Casimir inequalities for a spin-½ Heisenberg strip with four sites, two pentagons and two hexagons per cell

Each cell n ∈ ℤ has spins aₙ, bₙ, cₙ and dₙ of length ½ (ħ = 1), and

H = Σₙ [3 (aₙ·bₙ + cₙ·dₙ) − 2 (aₙ·cₙ + bₙ·aₙ₊₁ + cₙ·cₙ₊₁ + dₙ·bₙ₊₁)].

Bound the ground-state energy per cell, e, in exact rationals by adding angular momenta.

Bounds and percentage ranges are rounded outwards (lower ends down, upper ends up). The gap and percentages come from the printed bounds.

Averaged over n, let x = ⟨aₙ·bₙ⟩, y = ⟨aₙ·cₙ⟩, z = ⟨bₙ·aₙ₊₁⟩, u = ⟨cₙ·dₙ⟩, v = ⟨cₙ·cₙ₊₁⟩ and w = ⟨dₙ·bₙ₊₁⟩, so that e = 3x − 2y − 2z + 3u − 2v − 2w. A block here is two groups of spins, with one coupling inside each and one between them. The pairs in a group of total length A add up to [A(A + 1) − Σs(s + 1)]/2, and groups of lengths A ≥ B have a scalar product in [−B(A + 1), AB]. A block's lowest level is a linear inequality on the means, and a linear program combines these.

Single bonds give x ≥ −3/4, y ≤ 1/4, z ≤ 1/4, u ≥ −3/4, v ≤ 1/4 and w ≤ 1/4, so e ≥ −9/4 − 1/2 − 1/2 − 9/4 − 1/2 − 1/2 = −13/2 = −6.5. Such blocks of three, four, five or six gain nothing in x, y, z, u, v and w alone.

Bring in the uncoupled p = ⟨bₙ·cₙ⟩, q = ⟨dₙ·aₙ₊₁⟩ and r = ⟨bₙ·dₙ⟩, which must cancel in the end:
- With a₁ + b₁ of length 0 or 1, −2 c₁·(a₁ + b₁) + a₁·b₁ is at least 0 − 3/4 = −3/4 or −1 + 1/4 = −3/4, so x − 2y − 2p ≥ −3/4.
- With a₂ + b₂ of length 0 or 1, −2 d₁·(a₂ + b₂) + a₂·b₂ is at least 0 − 3/4 = −3/4 or −1 + 1/4 = −3/4, so x − 2w − 2q ≥ −3/4.
- With d₁ + a₂ of length 0 or 1, −2 b₁·(d₁ + a₂) + d₁·a₂ is at least 0 − 3/4 = −3/4 or −1 + 1/4 = −3/4, so −2z + q − 2r ≥ −3/4.
- (b₁ + c₁ + d₁)² ≥ 3/4 (spin ½ or more) puts its three pairs' sum at or above (3/4 − 3×3/4)/2, so u + p + r ≥ −3/4.
Then e = (3/2)x + (x − 2y − 2p) + (1/2)(x − 2w − 2q) + (−2z + q − 2r) + u + 2(u + p + r) − 2v − w ≥ −9/8 − 3/4 − 3/8 − 3/4 − 3/4 − 3/2 − 1/2 − 1/4 = −6. An optimal point is x = −3/4, y = 0, z = 1/4, u = −3/4, v = 1/4, w = 1/4, p = 0, q = −1/4, r = 0.

All two-group blocks of up to six among nine consecutive spins (ordered a₁, b₁, c₁, d₁, a₂, …), with 32 unknowns, give e ≥ −59/10 = −5.9 from 12 inequalities, a separate certificate that is not printed. The uncoupled p, q and r were picked with hindsight, by trying subsets of the means in this program's certificate.

From above, take products of blocks in which two groups at full length are coupled to their least total spin. The projection theorem gives the moments, and a bond between blocks has their product. Periods of 1 and 2 cells were searched.
- Single spins, repeated every cell: point a₁, c₁ up and b₁, d₁ down. Then x = −1/4, y = 1/4, z = −1/4, u = −1/4, v = 1/4 and w = 1/4, so e ≤ −5/2 = −2.5.
- Pairs, repeated every cell: couple a₁ with b₁ to a singlet, so that ⟨a₁·b₁⟩ = −3/4; likewise c₁ with d₁. Then x = −3/4, y = 0, z = 0, u = −3/4, v = 0 and w = 0, so e ≤ −9/2 = −4.5.
- Up to five spins: nothing lower was found.

Numerically, locally translation-invariant density matrices on 11 spins certify e ≥ −4.934 (1 s for the best cluster tried), and a matrix-product state of bond dimension 32 certifies e ≤ −4.917 (1 s). The gap between the rational bounds −59/10 (from all two-group blocks) and −9/2 is 1.40, about 28% of |e| ≈ 4.917. By the numerical bounds, the rational lower bound's own error is 69 to 71% of that gap.

The matrix-product state has x = −0.698, y = 0.094, z = 0.082, u = −0.689, v = 0.104, w = 0.098, p = −0.103, q = −0.108 and r = 0.080 (uncertified). Its excess over −6 is the sum of each inequality's slack times its multiplier:

inequality | slack | multiplier | product
x ≥ −3/4 | 0.052 | 3/2 | 0.078
x − 2y − 2p ≥ −3/4 | 0.070 | 1 | 0.070
x − 2w − 2q ≥ −3/4 | 0.072 | 1/2 | 0.036
−2z + q − 2r ≥ −3/4 | 0.318 | 1 | 0.318
u ≥ −3/4 | 0.061 | 1 | 0.061
u + p + r ≥ −3/4 | 0.038 | 2 | 0.076
v ≤ 1/4 | 0.146 | 2 | 0.292
w ≤ 1/4 | 0.152 | 1 | 0.152

These products, from the rounded means, add up to 1.083.